Sharing out the kinetic energy in H₉⁸⁺ as a nonagon

Nuclei 1–9, each of charge 1, are fixed in order around a regular nonagon of side 0.6 about the origin of the xy plane, with 1 on the x axis. An electron in ℝ³, at distances r₁, …, r₉ from them, has H = −½Δ − 1/r₁ − … − 1/r₉ in atomic units. How well do fragments of fewer than 9 nuclei bound its ground energy E from below?

Bounds are rounded outwards (lower ones down, upper ones up). Gaps, and the percentages of them closed, come from the printed bounds.

The point group D₉h makes all 9 sites equivalent. The distances are
site | to 1–9
1 | 0.6 (×2), 1.13 (×2), 1.52 (×2), 1.73 (×2)

If H is an average of Hamiltonians with charges on fewer sites, E is at least the average of their ground energies, since H's ground state is a trial state for each of these fragments. If each fragment's weight is shared among its images under D₉h, it's enough to match the total charge 9 on {1–9}. Single atoms do best with charge 9 each, which gives E ≥ −40.5. For more sites, a search with linear programs picks weights, and charges in steps of 0.5. Beyond pairs it skips some sets of sites, favouring the most spread out. Pairs are certified in spheroidal coordinates, larger fragments by Birman–Schwinger.

With nearest-neighbour pairs:
−½Δ − 4.5/r₁ − 4.5/r₂ (sites 0.6 apart) ≥ −19.41, weight 1
Its images average to H, so E ≥ −19.41.

With all pairs:
−½Δ − 4.5/r₁ − 4.5/r₅ (sites 1.73 apart) ≥ −12.80, weight 1
Its images average to H, so E ≥ −12.80.

With triples:
−½Δ − 3/r₁ − 3/r₄ − 3/r₇ (sites 1.52, 1.52, 1.52 apart) ≥ −9.11, weight 1
Its images average to H, so E ≥ −9.11.

With quadruples:
−½Δ − 2/r₁ − 2/r₃ − 2/r₅ − 2/r₇ (sites 1.13, 1.73, 1.52, 1.13, 1.73, 1.13 apart) ≥ −7.49, weight 1/3
−½Δ − 2.5/r₁ − 2/r₃ − 2.5/r₅ − 2.5/r₇ ≥ −9.32, weight 2/3
The charges add up: (1/3)(8) + (2/3)(9.5) = 9 on {1–9}. So E ≥ −(1/3)(7.49) − (2/3)(9.32) ≥ −8.71.

With quintuples:
−½Δ − 1.5/r₁ − 1.5/r₂ − 2/r₄ − 2/r₆ − 2/r₈ (sites 0.6 or more apart) ≥ −8.43, weight 1
Its images average to H, so E ≥ −8.43.

With sextuples allowed, the search finds nothing better than −8.43.

All 9 nuclei together, with 20 Sturmian shells each, give −8.2902 ≤ E ≤ −8.2888 in 2.0 s. Gaps are measured from −8.2888.
fragments | site sets tried | lower | gap/(−E) | previous gap closed | added time
atoms | 1 | −40.5 | 389% | – | –
nearest-neighbour pairs | 1 | −19.41 | 134% | 65% | 0.1 s
all pairs | 4 | −12.80 | 54% | 59% | 0.3 s
triples | 4 | −9.11 | 9.9% | 82% | 4.7 s
quadruples | 4 | −8.71 | 5.1% | 49% | 17 s
quintuples | 4 | −8.43 | 1.7% | 66% | 19 s
sextuples | 4 | −8.43 | 1.7% | 0% | 10 s

By weight, the chosen pairs are 1.73 apart, against 1.25 over all 36 pairs. Searching again without one pair and its equivalents takes −12.80 to −13.22 for {1,5}. The pair bound lets each fragment choose its own state, with these uncertified moments:
state | ⟨−½Δ⟩ | ⟨1/r⟩ at 1–9
{1,5}, charges 4.5, 4.5 | 9.81 | 2.51
all 9 | 1.8 | 1.12
On average they pay 9.81 of kinetic energy for 22.6 of attraction, where the real state pays 1.8 for 10.1.

The nuclei repel by at least 34.11, so the −19.41 from nearest-neighbour pairs, unlike the atoms' bound, puts this geometry above −0.5, the energy of hydrogen and 8 distant bare nuclei.